The hyperfine ground state of a vacancy with 18 nuclei

A spin 1, S₁, has H = Σ A S₁·I (model values, MHz) with 3 × ¹⁴N (I = 1, A = 50), 3 × ¹⁴N (I = 1, A = 20), 3 × ¹⁴N (I = 1, A = 15), 6 × ¹¹B (I = 3/2, A = 12) and 3 × ¹¹B (I = 3/2, A = −3). Bound the lowest energy E₀.

Bounds are rounded outwards (lower ones down, upper ones up), term by term in the sums for δ and for the coupled state. Errors come from the printed bounds.

E₀ is at least the sum of the minima of H's parts, and for spins a ≤ b a dot product lies between −a(b+1) and ab. Nucleus by nucleus, E₀ ≥ −3×50×1×(1 + 1) − 3×20×1×(1 + 1) − 3×15×1×(1 + 1) − 6×12×1×(3/2 + 1) − 3×3×1×(3/2) = −703.5.

Call the groups' total spins S₂ to S₆. A star of bonds has no sign problem, so by Perron–Frobenius the ground state has each at its largest size, K = 3×1 = 3 for S₂, 3×1 = 3 for S₃, 3×1 = 3 for S₄, 6×3/2 = 9 for S₅ and 3×3/2 = 9/2 for S₆. Lieb–Mattis gives its total spin, S = |3 + 3 + 3 + 9 − 9/2 − 1| = 25/2. The collinear state gives E₀ ≤ −1×(50×3 + 20×3 + 15×3 + 12×9 + 3×9/2) = −376.5, and group by group E₀ ≥ −50×1×(3 + 1) − 20×1×(3 + 1) − 15×1×(3 + 1) − 12×1×(9 + 1) − 3×1×(9/2) = −473.5.

Slice the couplings into nested layers, each with one coupling to a sum of spins S(…):
  30 S₁·S₂ ≥ −30×1×(3 + 1) = −120
  5 S₁·S(2,3) ≥ −5×1×(6 + 1) = −35
  3 S₁·S(2,3,4) ≥ −3×1×(9 + 1) = −30
  12 S₁·S(2,3,4,5) ≥ −12×1×(18 + 1) = −228
  −3 S₁·S₆ ≥ −3×1×(9/2) = −13.5
So E₀ ≥ −426.5.

The negative couplings give at least −13.5, and the positive ones can be treated better. Split S₁ into 2 spins 1/2, and minimize each alone. For spin 1/2 and A > 0 the ground state has every group up and the central spin down, mixed with single flip-flops. Its energy is −ΣAK/2 − δ, where the secular equation reads δ = Σ A²K/(2ΣAK + 2δ − A). Here 2ΣAK = 726 and A²K = 50²×3 = 7500, 20²×3 = 1200, 15²×3 = 675, 12²×9 = 1296. The right side falls with δ, so upper and lower bounds alternate, starting from half the largest A:
  δ ≤ 25 gives δ ≥ 7500/726 + 1200/756 + 675/761 + 1296/764 ≥ 10.33 + 1.58 + 0.88 + 1.69 = 14.48
  δ ≥ 14.48 gives δ ≤ 7500/704.96 + 1200/734.96 + 675/739.96 + 1296/742.96 ≤ 10.64 + 1.64 + 0.92 + 1.75 = 14.95
  δ ≤ 14.95 gives δ ≥ 7500/705.9 + 1200/735.9 + 675/740.9 + 1296/743.9 ≥ 10.624 + 1.63 + 0.911 + 1.742 = 14.907
  δ ≥ 14.907 gives δ ≤ 7500/705.814 + 1200/735.814 + 675/740.814 + 1296/743.814 ≤ 10.627 + 1.631 + 0.912 + 1.743 = 14.913
So E₀ ≥ −13.5 − 2×(726/4 + 14.913) = −406.326.

From above, couple spins of sizes a and b to c (a ⊗ b → c), step by step. In a coupled state Sᵢ acts as gᵢS(X) (projection theorem), with g = 1 at first. Joining X to Y adds the energy G times the product S(X)·S(Y), where G = Σ A gᵢgⱼ over the bonds between them:
  Align S(3,4,5) to 15: g = 1/5 for spin 3 and 3/5 for spin 9.
  S(3,4,5) with S₆, 15 ⊗ 9/2 → 21/2: product (120.75 − 240 − 24.75)/2 = −72, G = 0, energy 0; g scales by (240 − 72)/120.75 = 32/23 and −9/23.
  S₂ with S(3,4,5,6), 3 ⊗ 21/2 → 27/2: product (195.75 − 12 − 120.75)/2 = 31.5, G = 0, energy 0; g scales by (12 + 31.5)/195.75 = 2/9 and 7/9.
  S₁ with S(2…6), 1 ⊗ 27/2 → 25/2: product (168.75 − 2 − 195.75)/2 = −14.5, G = 50×(2/9) + 20×(224/1035) + 15×(224/1035) + 12×(224/345) − 3×(−7/23) > 27.3903, energy < −397.15.
So E₀ ≤ −397.15, with S = 25/2.

Diagonalizing 2715 states certifies −405.53 ≤ E₀ ≤ −405.52 MHz. Measured from the upper end, and relative to the 29.02 that it gains below the collinear state, the errors are 1027% for nuclei, 234% for groups, 72% for layers, 2.8% for δ and 29% for the coupled state. At total Sᶻ = 25/2, ⟨Sᶻ⟩ ≈ −0.902 for S₁, 2.878 for S₂, 2.929 for S₃, 2.936 for S₄, 8.825 for S₅ and −4.166 for S₆.